Gap of a frustration-free condensate with 5 modes

N bosons with annihilators a, b, c, d, e have the Hamiltonian H/N, where H = 2B₁†B₁ + 2B₂†B₂ + B₃†B₃ + B₄†B₄ + B₅†B₅ + 2B₆†B₆ + B₇†B₇ and
B₁ = 2ac − b²
B₂ = 4ad − bc
B₃ = ae − bd
B₄ = 2ae − c²
B₅ = 2bd − c²
B₆ = be − 2cd
B₇ = ce − 4d²
Bound the least nonzero level Δ as N → ∞.

All bounds are rounded outwards (lower ones down, upper ones up).

H is a sum of positive terms hᵢⱼ, one for each pair of particles. On monomials in the creation operators it acts by differentiation, and is an integer matrix. It conserves n(b) + 2n(c) + 3n(d) + 4n(e). Two particles: H = [[8,−8], [−4,4]] on ac,b²; H = [[32,−8], [−8,2]] on ad,bc; H = [[5,−1,−4], [−1,5,−4], [−2,−2,4]] on ae,bd,c²; H = [[2,−4], [−4,8]] on be,cd; H = [[1,−8], [−4,32]] on ce,d²; and H = 0 on any other pair. So a pair term has norm 34.

Upper bounds. A condensate φ on which every B vanishes has zero energy. Move one boson to an eigenvector of the weighted sum of ∇B∇Bᵀ/|φ|². That state is an eigenstate of H/N up to an error of order 1/√N, so each nonzero eigenvalue x is at least Δ. A search for condensates with low x gave these examples. By amplitudes a:b:c:d:e,
1:0:0:0:0 has [[0,0,0,0,0], [0,0,0,0,0], [0,0,8,0,0], [0,0,0,32,0], [0,0,0,0,5]], x²(x − 5)(x − 8)(x − 32) = 0, so Δ ≤ 5.
0:0:0:0:1 has [[5,0,0,0,0], [0,2,0,0,0], [0,0,1,0,0], [0,0,0,0,0], [0,0,0,0,0]], x²(x − 1)(x − 2)(x − 5) = 0, so Δ ≤ 1.
1:4:8:8:32 has [[7680,−1024,−1216,128,160], [−1024,2624,−1248,−928,248], [−1216,−1248,2088,−1696,96], [128,−928,−1696,4720,−644], [160,248,96,−644,101]]/1169, so Δ ≤ 3.075.
1:2:2:1:2 has [[84,−50,−16,28,10], [−50,53,−24,−22,7], [−16,−24,60,−32,−12], [28,−22,−32,148,−34], [10,7,−12,−34,17]]/14, x²(343x³ − 8869x² + 71085x − 178684) = 0, so Δ ≤ 5.300.

Lower bounds. H² sums products of pair terms that coincide (≥ 0), share one particle (T) or are disjoint (R ≥ 0). If T + tR ≥ κH for n particles and some fixed t, averaging over the n-subsets of N particles gives T + tR(n − 3)/(N − 3) ≥ κH(N − 2)/(n − 2). For large N the left side is at most H², so Δ ≥ κ/(n − 2). For n = 3, κ is the least generalized eigenvalue away from the zero mode. On the worst classes of connected states on which H acts:
a²d,abc,b³: H = [[64,−8,0], [−16,10,−24], [0,−4,12]], T = [[2048,−320,192], [−640,160,−240], [64,−40,96]], κ² − 40κ + 240 = 0, κ = 20 − 4√10
a²e,abd,ac²,b²c: H = [[10,−1,−4,0], [−2,37,−4,−16], [−4,−2,20,−8], [0,−8,−8,8]], T = [[50,−37,−84,48], [−74,385,−60,−144], [−84,−30,264,−96], [48,−72,−96,72]], 13κ³ − 336κ² + 2331κ − 2304 = 0, κ = 1.180
abe,acd,b²d,bc²: H = [[7,−4,−2,−4], [−4,48,−8,−16], [−1,−4,14,−4], [−2,−8,−4,8]], T = [[21,−140,10,44], [−140,1216,−328,−304], [5,−164,130,12], [22,−152,12,48]], 8κ³ − 262κ² + 1363κ − 79 = 0, κ = 0.05862
ace,ad²,b²e,bcd,c³: H = [[14,−8,−8,−1,−12], [−4,96,0,−8,0], [−4,0,8,−4,0], [−1,−16,−8,15,−12], [−2,0,0,−2,12]], T = [[122,−600,−72,93,−204], [−300,6144,96,−612,144], [−36,96,40,−48,96], [93,−1224,−96,228,−216], [−34,48,32,−36,96]], 23κ⁴ − 1871κ³ + 26545κ² − 91953κ + 42408 = 0, κ = 0.5431
ade,bce,bd²,c²d: H = [[37,−8,−2,−4], [−8,5,−8,−8], [−1,−4,42,−4], [−2,−4,−4,20]], T = [[321,−40,−74,−124], [−40,32,−64,−56], [−37,−32,690,−180], [−62,−28,−180,264]], 235κ³ − 8583κ² + 95112κ − 315576 = 0, κ = 6.188
ae²,bde,c²e,cd²: H = [[10,−1,−4,0], [−2,7,−4,−8], [−4,−2,6,−8], [0,−4,−8,48]], T = [[50,−7,−28,40], [−14,37,52,−328], [−28,26,26,−152], [40,−164,−152,1184]], 23κ³ − 676κ² + 1983κ + 3834 = 0, κ = −1.316
be²,cde,d³: H = [[4,−4,0], [−8,9,−24], [0,−4,96]], T = [[8,−12,96], [−24,96,−1728], [32,−288,6144]], κ² − 66κ + 120 = 0, κ = 33 − √969
ce²,d²e: H = [[2,−8], [−8,32]], T = [[2,−8], [−8,32]], κ = 1
That proves nothing.
For n = 4, t = 1, κ is the least generalized eigenvalue away from the zero mode. On the worst classes of connected states on which H acts:
ace²,ad²e,b²e²,bcde,bd³,c³e,c²d²: H = [[20,−8,−8,−1,0,−12,0], [−8,101,0,−8,−3,0,−4], [−4,0,12,−4,0,0,0], [−2,−16,−16,18,−24,−12,−16], [0,−1,0,−4,111,0,−4], [−4,0,0,−2,0,15,−8], [0,−2,0,−4,−6,−12,68]], T + R = [[316,−688,−144,84,48,−312,144], [−688,7138,192,−644,−414,240,−504], [−72,96,112,−76,96,96,64], [168,−1288,−304,467,−2160,−84,−960], [16,−138,64,−360,9174,96,−616], [−104,80,64,−14,96,198,−368], [72,−252,64,−240,−924,−552,3408]], κ = 1.627
ae³,bde²,c²e²,cd²e,d⁴: H = [[15,−1,−4,0,0], [−3,9,−4,−8,0], [−6,−2,8,−8,0], [0,−8,−16,49,−48], [0,0,0,−4,192]], T + R = [[150,−14,−56,40,0], [−42,82,104,−352,384], [−84,52,60,−176,384], [120,−352,−352,1536,−9984], [0,32,64,−832,30720]], 14κ⁴ − 2757κ³ + 85232κ² − 497344κ − 833632 = 0, κ = −1.350
ce³,d²e²: H = [[3,−8], [−12,32]], T + R = [[6,−16], [−24,64]], κ = 2
That proves nothing.

Lower bounds on Δ as n grows. Knabe's version uses only the n-particle gap ε and the pair term's norm, and the other columns are κ/(n − 2):
n | largest matrix | gap ε of H ≥ | Knabe (ε − 34)/(n − 2) | t = 0 | t = 1 | t = 100 | seconds
3 | 5 | 8.782 | none | fails (≈ −1.3) | fails (≈ −1.3) | fails (≈ −1.3) | 0.03
4 | 8 | 10.93 | none | fails (≈ −0.81) | fails (≈ −0.68) | fails (≈ −0.17) | 0.05
5 | 12 | 12.99 | none | fails (≈ −0.48) | fails (≈ −0.25) | 0.552 | 0.09
7 | 24 | 17.04 | none | fails (≈ −0.052) | 0.292 | 1 | 0.2
10 | 55 | 23.06 | none | 0.295 | 0.739 | 1 | 0.7
15 | 150 | 33.08 | none | 0.580 | 0.999999 | 0.999999 | 2

So Δ = 1 exactly. A worst state (uncertified) at n = 15, t = 100 has mean composition ≈0:≈0:2:9:89%, against 0:0:0:0:100% for the best condensate above.